Rydberg blockade on a 9-site patch of the maple-leaf lattice, at detuning Δ = 1

9 atoms sit on a triangular grid of spacing 1 (dots are empty):
 .   1   2
   .   3   4
 5   6   7
   .   8   .
 .   .   9
A radius of 1.9 blockades 21 pairs: 1–2, 1–3, 1–4, 1–6, 2–3, 2–4, 2–7, 3–4, 3–5, 3–6, 3–7, 3–8, 4–6, 4–7, 5–6, 5–8, 6–7, 6–8, 7–8, 7–9, 8–9. No such pair may be doubly excited. In units of half the Rabi frequency, H = −Σ σˣᵢ − Δk on the allowed configurations, where k counts excited atoms and Δ = 1. Bound the lowest energy E₀.

Bounds, including those on Hψ/ψ, ⟨k⟩ and the cliques' levels, are rounded outwards (lower ones down, upper ones up). Widths come from the printed bounds.

Keeping the blockade only inside the cliques {1,2,3,4}, {5,6}, {7,8,9} enlarges the space, which can only lower the energy. Each clique is then a superatom whose drive grows as √size, with lowest level −(1 + √(1 + 4×4))/2 > −2.562, −(1 + √(1 + 4×3))/2 > −2.303 and −(1 + √(1 + 4×2))/2 = −2, so E₀ ≥ −2.562 − 2.303 − 2 = −6.865.

Off-diagonal elements are ≤ 0, so E₀ ≥ min Hψ/ψ for any ψ > 0 (Barta). The N(k) configurations with k excitations leave at most F(k) atoms free to be excited. Take ψ = 0.77ᵏ. Then Hψ/ψ (last column) is lowest for an excited set that leaves the most free:
k | N | such a set | its free atoms | F | −k/0.77 − k − 0.77F ≥
0 | 1 | {} | {1…9} | 9 | −6.93
1 | 9 | {9} | {1…6} | 6 | −6.92
2 | 15 | {5,9} | {1,2,4} | 3 | −6.91
3 | 5 | {1,5,7} | {} | 0 | −6.9
So this ψ gives E₀ ≥ −6.93. From above, ψ = 0.85ᵏ weights the rows by N×0.7225ᵏ ≈ 1, 6.50, 7.83, 1.89. The unrounded weights give ⟨k⟩ ≥ 1.615, so E₀ ≤ −(1 + 2/0.85)⟨k⟩ ≤ −5.41.

Now let ψ be any function of k. Barta gives E₀ ≥ −6.91 if every ratio r(k) = ψ(k+1)/ψ(k) has F(k)r(k) ≤ 6.91 − k − k/r(k−1). Rounding each down:
  r(0) = 6.91/9 → 0.7677
  r(1) = (6.91 − 1 − 1/0.7677)/6 → 0.7679
  r(2) = (6.91 − 2 − 2/0.7679)/3 → 0.7684
and finally 6.91 − 3 − 3/0.7684 ≈ 0.0058 ≥ 0. This is a tridiagonal eigenproblem with squared off-diagonals (k+1)F(k) = 9, 12, 9. Rayleigh's upper bound replaces F(k) by its mean (k+1)N(k+1)/N(k), giving 9, 2²×15/9 ≈ 6.67, 3²×5/15 ≈ 3.00.

Or each excited atom brings its own factor:
atoms | neighbours | factor | true occupation ≈
9 | 9: {7,8} | 1.02 | 0.57
5 | 5: {3,6,8} | 0.99 | 0.54
1 | 1: {2,3,4,6} | 0.81 | 0.23
2 | 2: {1,3,4,7} | 0.8 | 0.23
4 | 4: {1,2,3,6,7} | 0.66 | 0.13
8 | 8: {3,5,6,7,9} | 0.33 | 0.02
6 | 6: {1,3,4,5,7,8} | 0.8 | 0.08
7 | 7: {2,3,4,6,8,9} | 0.81 | 0.07
3 | 3: {1,2,4…8} | 0.28 | 0.01
Of the 30 configurations, none is worse than the first of these three:
  {3,9} excited, none free: −2 − 1/0.28 − 1/1.02 ≥ −6.552
  {4,8} excited, none free: −2 − 1/0.66 − 1/0.33 ≥ −6.546
  {4,5,9} excited, none free: −3 − 1/0.66 − 1/0.99 − 1/1.02 ≥ −6.506
So E₀ ≥ −6.552, against −6.93 with one factor.

Barta's and Rayleigh's bounds, each optimized separately, with parameters counted after symmetry and widths relative to the 2.858 that driving provably gains below −3:
  ψ(k), from the two tridiagonal eigenvalues (3 parameters): [−6.9084, −5.5110], 49%
  a factor per excited atom (9 parameters): [−6.4947, −5.8254], 23%
  × a function of k (11 parameters): [−6.1583, −5.8335], 11%
  × a factor per free atom (17 parameters): [−5.9165, −5.8570], 2.1%
  × pair factors at distance 2 in the blockade graph (27 parameters): [−5.8623, −5.8580], 0.15%
  eigenvector (all 30 configurations): [−5.8581, −5.8580]

Eigenvectors also give E₀ ≥ −5.4076 at Δ = 0.75 and −6.3466 at 1.25. By concavity in Δ, the ground state's ⟨k⟩ lies between 4(5.858 − 5.4076) = 1.8016 and 4(6.3466 − 5.858) = 1.9544.